The second electron miniband of a CdTe/CdMgTe superlattice with eight layers in 20.8 nm

At zero in-plane momentum, an electron's envelope u(z) has H = −(d/dz) p (d/dz) + V, with p = (38.1/m) meV nm² for a relative mass m. These model layers repeat without end:

layer | material | d (nm) | V (meV) | m
1 | Cd0.7Mg0.3Te | 2 | 360 | 0.12
2 | CdTe | 4 | 0 | 0.1
3 | Cd0.7Mg0.3Te | 1.5 | 360 | 0.12
4 | CdTe | 3.5 | 0 | 0.1
5 | Cd0.9Mg0.1Te | 2 | 120 | 0.11
6 | Cd0.7Mg0.3Te | 0.8 | 360 | 0.12
7 | CdTe | 5 | 0 | 0.1
8 | Cd0.9Mg0.1Te | 2 | 120 | 0.11

Enclose miniband 2 for all Bloch vectors, in meV.

All bounds are rounded outwards (lower ones down, upper ones up). Widths, gaps and percentages come from the printed bounds.

A free (Neumann) cut lets u jump, so it can only lower the levels. A hard (Dirichlet) one forces u = 0, and can only raise them. Neither leaves any dependence on the Bloch vector. Cutting all eight interfaces leaves boxes with levels V + p(jπ/d)², from j = 0 if free and j = 1 if hard. Here p ≈ 317.50, 381.00, 317.50, 381.00, 346.364, 317.50, 381.00, 346.364 and pπ²/d² ≈ 783.40, 235.02, 1392.7, 306.96, 854.62, 4896.2, 150.41, 854.62. Rounded outwards, the free levels start 0, 0, 0 and the hard ones 151, 236, 307.

Cutting through the middles of layers 1, 3 and 6 leaves three wells.

between layers | lowest free levels ≥ | lowest hard levels ≤
1 and 3 | 73.7 | 118.6
3 and 6 | 70.4, 233.0 | 105.2, 385.5
6 and 1 | 43.2, 177.6 | 71.1, 261.8

Sorted, these put miniband 2 in [70.4, 105.2] and miniband 3 above 73.7, which doesn't separate them.

Each level is certified by a count. A layer's solution with end values u and w gives ⟨H − E⟩ = a(u² + w²) − 2buw, where q = √(|E − V|/p), a = pq cot qd and b = pq/sin qd (hyperbolic if E < V). Adding these forms gives an exact Schur complement, a cyclic matrix in which neighbouring interfaces couple by −b (the last by +b if u is antiperiodic). So the levels below E number Σ ⌊qd/π⌋, over layers with E > V, plus that matrix's negative pivots (Wittrick–Williams).

By Floquet theory the bottom of miniband 2 is the second antiperiodic level. At E = 77.6, with p and q unrounded in the later columns:

layer | E − V | q | qd | a | b
1 | −282.4 | 0.9431 | 1.886 | 313.53 | 92.95
2 | 77.6 | 0.4513 | 1.805 | −41.06 | 176.78
3 | −282.4 | 0.9431 | 1.415 | 337.02 | 154.66
4 | 77.6 | 0.4513 | 1.580 | −1.51 | 171.95
5 | −42.4 | 0.3499 | 0.700 | 200.57 | 159.82
6 | −282.4 | 0.9431 | 0.754 | 469.47 | 361.58
7 | 77.6 | 0.4513 | 2.257 | −140.68 | 222.16
8 | −42.4 | 0.3499 | 0.700 | 200.57 | 159.82

From the interface before layer 1, the diagonal is 514.10, 272.47, 295.96, 335.51, 199.06, 670.04, 328.79, 59.89 and the corner entry 159.82. These rounded entries have pivots 514, 256, 174, 198, 49.6, 155, −514, 4.1, of the same signs as the exact ones, so the count is 0 + 1 = 1 and the bottom is above 77.6.

The top of miniband 2 is the second periodic level. At E = 79.8:

layer | E − V | q | qd | a | b
1 | −280.2 | 0.9394 | 1.879 | 312.522 | 93.308
2 | 79.8 | 0.4577 | 1.831 | −46.353 | 180.423
3 | −280.2 | 0.9394 | 1.409 | 336.148 | 155.022
4 | 79.8 | 0.4577 | 1.602 | −5.407 | 174.451
5 | −40.2 | 0.3407 | 0.681 | 199.187 | 160.474
6 | −280.2 | 0.9394 | 0.752 | 468.925 | 361.838
7 | 79.8 | 0.4577 | 2.288 | −152.157 | 231.421
8 | −40.2 | 0.3407 | 0.681 | 199.187 | 160.474

From the interface before layer 1, the diagonal is 511.709, 266.169, 289.795, 330.741, 193.780, 668.112, 316.768, 47.030 and the corner entry −160.474. These rounded entries have pivots 512, 249, 159, 180, 24.5, −385, 657, −1.1, of the same signs as the exact ones, so the count is 0 + 2 = 2 and the top is below 79.8.

Bisecting on the same count gives the levels for each choice of cut:

cut at | bottom ≥ | top ≤ | excess over the last row's width | time
every interface | 0 | 236 | 1.1×10⁴% | –
every barrier | 70.4 | 105.2 | 1511% | 0.4 s
middle of layer 1 only | 75.43 | 80.96 | 156% | 0.1 s on average
middle of layer 2 only | 74.3 | 87.4 | 506% | –
middle of layer 3 only | 77.0 | 99.2 | 928% | –
middle of layer 4 only | 75.2 | 92.8 | 715% | –
middle of layer 5 only | 60.4 | 86.3 | 1099% | –
middle of layer 6 only | 73.95 | 80.11 | 185% | –
middle of layer 7 only | 59.9 | 101.8 | 1840% | –
middle of layer 8 only | 77.35 | 81.76 | 104% | –
no cut | 77.63 | 79.79 | – | 0.1 s

The free cut in layer 6 loses about 3.7 at the bottom. Adding γu² just after it and subtracting γu² just before it changes nothing in the uncut crystal, but makes the bound 77.09 at γ = −260, 77.63 at γ = −510 and 75.60 at γ = −1000 meV nm. These γ are chosen from the uncut crystal's edge state, as about half, once and twice its p(du/dz)/u ≈ −510 there.

With no cut, the bottom is also at most 77.64 and the top at least 79.78, so the width lies in [2.14, 2.16]. Miniband 1 ends in [55.07, 55.08], so the gap below lies in [22.55, 22.57]. Miniband 3 starts in [102.02, 102.03], so the gap above lies in [22.23, 22.25].